Bosons in a Landau level at ν = 2 with V₀, V₂ and V₄ repulsion: bounds in the thermodynamic limit

Bosons are restricted to a Landau level of the infinite plane, at filling ν = 2. Pairs of relative angular momentum m have the energies V₀ = 1, V₂ = 1 and V₄ = 1, and the others none. The magnetic length is 1. Bound e, the least energy per particle of a translation-invariant state.

Bounds are rounded outwards (lower ones down, upper ones up). Gaps come from the printed numbers.

Uncorrelated bosons have e₀ = 2ν Σ V_m = 12. A condensate with one vortex per cell has e = ν Σ_G u(G) over the reciprocal lattice, with u = Σ V_m L_m(G²) exp(−G²/2) = (3 − 6 G² + (7/2) G⁴ − (2/3) G⁶ + (1/24) G⁸) exp(−G²/2). Averaged over translations, these bound e from above. Each u is taken at the unrounded G, and r collects the further shells and the rounding.
Triangular, G ≈ 0, 2.69, 4.67, 5.39: 2·[3 + 6·0.121 + 6·0.0753 + 6·0.00800 + r] ≤ 8.46, with r ≈ −0.0005.
Square, G ≈ 0, 2.51, 3.54, 5.01: 2·[3 + 4·0.132 + 4·0.367 + 4·0.0283 + r] ≤ 10.27, with r ≈ 0.0257.
Centred rectangular of aspect 8 (the best of 32 further shapes), G ≈ 0, 1.25, 2.51, 3.76: 2·[3 + 2·(−0.0543) + 2·0.132 + 2·0.339 + r] ≤ 8.07, with r ≈ 0.2.

The pair projector on m has the Fourier transform 4π L_m(q²) exp(−q²/2), with Laguerre's L_m. A positive-definite interaction costs at least its Hartree energy less its self-energy, which for that projector is ν − (−1)^m per particle. Pairs with odd m don't occur, so their energies can be changed freely, and the others can be lowered. So use any pair energies w_m with w_m ≤ V_m for even m and P(x) = Σ w_m L_m(x) ≥ 0 for x = q² ≥ 0. Then e ≥ Σ_even w_m + 3 Σ_odd w_m.
With w₀, …, w₃ = 1, 0.38, 0.45, 0, Σ w_m L_m(x) = 1.83 − 1.28 x + 0.45 x²/2!. An exact root count shows P ≥ 0, with a local minimum of 0.0096 at q ≈ 1.69. So e ≥ 1·1.45 + 3·0.38 ≥ 2.59.
With w₀, …, w₇ = 1, 0.48, 0.537, 0.278, 0.357, 0.141, 0, −0.015, Σ w_m L_m(x) = 2.778 − 4.416 x + 4.608 x²/2! − 2.591 x³/3! + 0.537 x⁴/4! + 0.174 x⁵/5! − 0.105 x⁶/6! + 0.015 x⁷/7!. An exact root count shows P ≥ 0, with local minima of 0.00050 at q ≈ 1.25, 0.0095 at q ≈ 2.61 and 0.93 at q ≈ 4.85. So e ≥ 1·1.894 + 3·0.884 ≥ 4.54.

The table gives the best such bound, with w_m to six places, as more m are used, so its rows are separate certificates that can beat the more coarsely rounded working above. It also describes the dual optimum (uncertified): the rings where P = 0, which carry all its structure factor, and its pairs per particle in each channel, which would be 4 without correlations.
m ≤ | e ≥ | gap | first rings, q | pairs, m = 0, 2, … | time
1 | 1.00 | 180% | – | 1.00 | 0.1 s
3 | 2.60 | 139% | 1.69 | 2.61, 0 | 0.5 s
5 | 4.06 | 102% | 1.32, 2.83 | 4.07, 0, 0 | 0.6 s
7 | 4.54 | 90% | 1.25, 2.61, 4.86 | 4.55, 0, 0, 9.87 | 0.5 s
9 | 4.54 | 90% | 1.25, 2.61, 4.86 | 4.55, 0, 0, 9.87 | 0.5 s
13 | 4.58 | 89% | 1.24, 2.59, 4.67 | 4.58, 0, 0, 9.23 | 0.6 s
21 | 4.59 | 89% | 1.24, 2.58, 4.54 | 4.59, 0, 0, 9.06 | 1 s
33 | 4.59 | 89% | 1.24, 2.58, 4.54 | 4.59, 0, 0, 9.06 | 3 s
So 4.59 ≤ e ≤ 8.07, with the lower bound from the row m ≤ 21, whose own certificate isn't printed. Gaps are shares of e₀ − 8.07 = 3.93, and include the trial state's error.

Other fillings, with m ≤ 21:
ν | e ≥ | e ≤ | best state tried
2/3 | 0.96 | 2.69 | centred rectangular of aspect 8
3/2 | 3.21 | 6.05 | centred rectangular of aspect 8
3 | 7.41 | 12.10 | centred rectangular of aspect 8
6 | 16.14 | 24.19 | centred rectangular of aspect 8
20 | 58.43 | 80.61 | centred rectangular of aspect 8